Stretching zero-point energy of HHgF

Consider the 2 bonds of HHgF, leaving out all other motion: 1 is Hg–F (1.969 Å, a = 1.73 Å⁻¹); 2 is Hg–H (1.585 Å, a = 1.54 Å⁻¹). With Δrᵢ a bond's extension and aᵢ its Morse parameter, let xᵢ = aᵢΔrᵢ ∈ ℝ, pᵢ = −i∂/∂xᵢ and yᵢ = 1 − exp(−xᵢ). Wilson's kinetic matrix and B3LYP/def2-TZVPP force constants, rounded and without couplings under 0.4%, give symmetric matrices g and f. In cm⁻¹, H = p·gp + y·fy, with

p·gp = 2.91p₁² + 39.9p₂² − 0.44p₁p₂,
y·fy = 28100y₁² + 30300y₂² − 760y₁y₂.

Bound its lowest eigenvalue E. All claims are about this model, not about experiment.

Bounds, including any figure marked "at least" or "at most", are rounded outwards (lower ones down, upper ones up); within lower bounds, ε and d·η/2 are rounded up, and the bonds' energies down, while the full N is shrunk slightly. The percentages below come from the printed numbers.

Uncoupled, each bond would be a Morse oscillator with energy √(gᵢᵢfᵢᵢ) − gᵢᵢ/4, in all 285.22879 + 1089.55672 = 1374.78551. Since |2gᵢⱼpᵢpⱼ| ≤ ε(gᵢᵢpᵢ² + gⱼⱼpⱼ²) for ε = |gᵢⱼ|/√(gᵢᵢgⱼⱼ), and likewise for f, paying for the cross terms leaves the shares (0.979, 0.979) of the gᵢᵢ and (0.986, 0.986) of the fᵢᵢ. So E ≥ 280.23 + 1070.51 = 1350.74, and with one quantum in bond 1 the next level is at least 1906.95.

Completing a square with any vector field F(x) gives p·gp ≥ div F − F·g⁻¹F. Take F = N(y − η) for a matrix N with diagonal d, so that div F = Σdᵢ(1 − yᵢ), and put η = f⁻¹d/2. What remains is a quadratic form, and

E ≥ tr N − d·η/2 whenever f − Nᵀg⁻¹N ⪰ 0.

For N = diag(276.6, 1090.1) that matrix has the pivots 1800, 1.52, and E ≥ 1366.7 − 10.56. The choice N = √(gf) makes the matrix vanish. Its trace is half the sum of the harmonic frequencies 571.7, 2199.3, which before their rounding is at least 1385.481803. It has d = (285.95, 1099.53) and η = (0.00533, 0.0182), whose unrounded values give d·η/2 ≤ 10.774442. A rounded version that passes the test exactly is N = [285.95, −5.61; −15.41, 1099.52], which gives 1374.695.

From above, take the product of exp(−bᵢ(1 − mᵢ)xᵢ + bᵢyᵢ), with b = (98.27, 27.56) and means ⟨y⟩ = m = (0.00533, 0.0182). Its energy is 682.03599 (kinetic) + 681.91640 (variances) + 10.76114 (m·fm). Ritz's method multiplies it by polynomials in y. Each distance below is to the best opposite bound, 1374.707377 or 1374.707378, relative to the anharmonic correction 10.774442.

method | bound | distance | time
N diagonal | ≥ 1356.14 | 172% | 20 ms
N full (4 entries) | ≥ 1374.707361 | 0.00016% | 3 ms
degree 0 (1 function) | ≤ 1374.7136 | 0.058% | 10 ms
degree 2 (6 functions) | ≤ 1374.707458 | 0.00075% | 10 ms
degree 4 (15 functions) | ≤ 1374.707378 | 9.3×10⁻⁶% | 10 ms
degree 6 (28 functions) | ≤ 1374.707378 | 9.3×10⁻⁶% | 10 ms

Temple's inequality, with the variance 6.704×10⁻⁶ at degree 6 and the next level's bound 1906.95, gives E ≥ 1374.707377. That beats the full N. So 1374.707377 ≤ E ≤ 1374.707378 for HHgF, and the uncoupled value is too high by at least 0.078.

Relative to the diagonal, bonds 1 and 2 are coupled by −0.020 in g and −0.013 in f, and their y's have correlation −0.003 in the Ritz state. Ignoring it costs at most 19 from below (N diagonal) and at most 0.0063 from above (a product).

For other masses, recalculate the full N, and the Ritz value at degree 6 with b and m adapted to the new g. A deuteron on bond 2 makes g₂₂ = 20.08 and 1060.1476 ≤ E ≤ 1060.1477.

Gaps and ratios use the printed bounds unless stated. Intermediate decimals and uncertified values are each rounded from full precision. The final lower bound is from Temple's inequality. The rounded N that is printed proves less.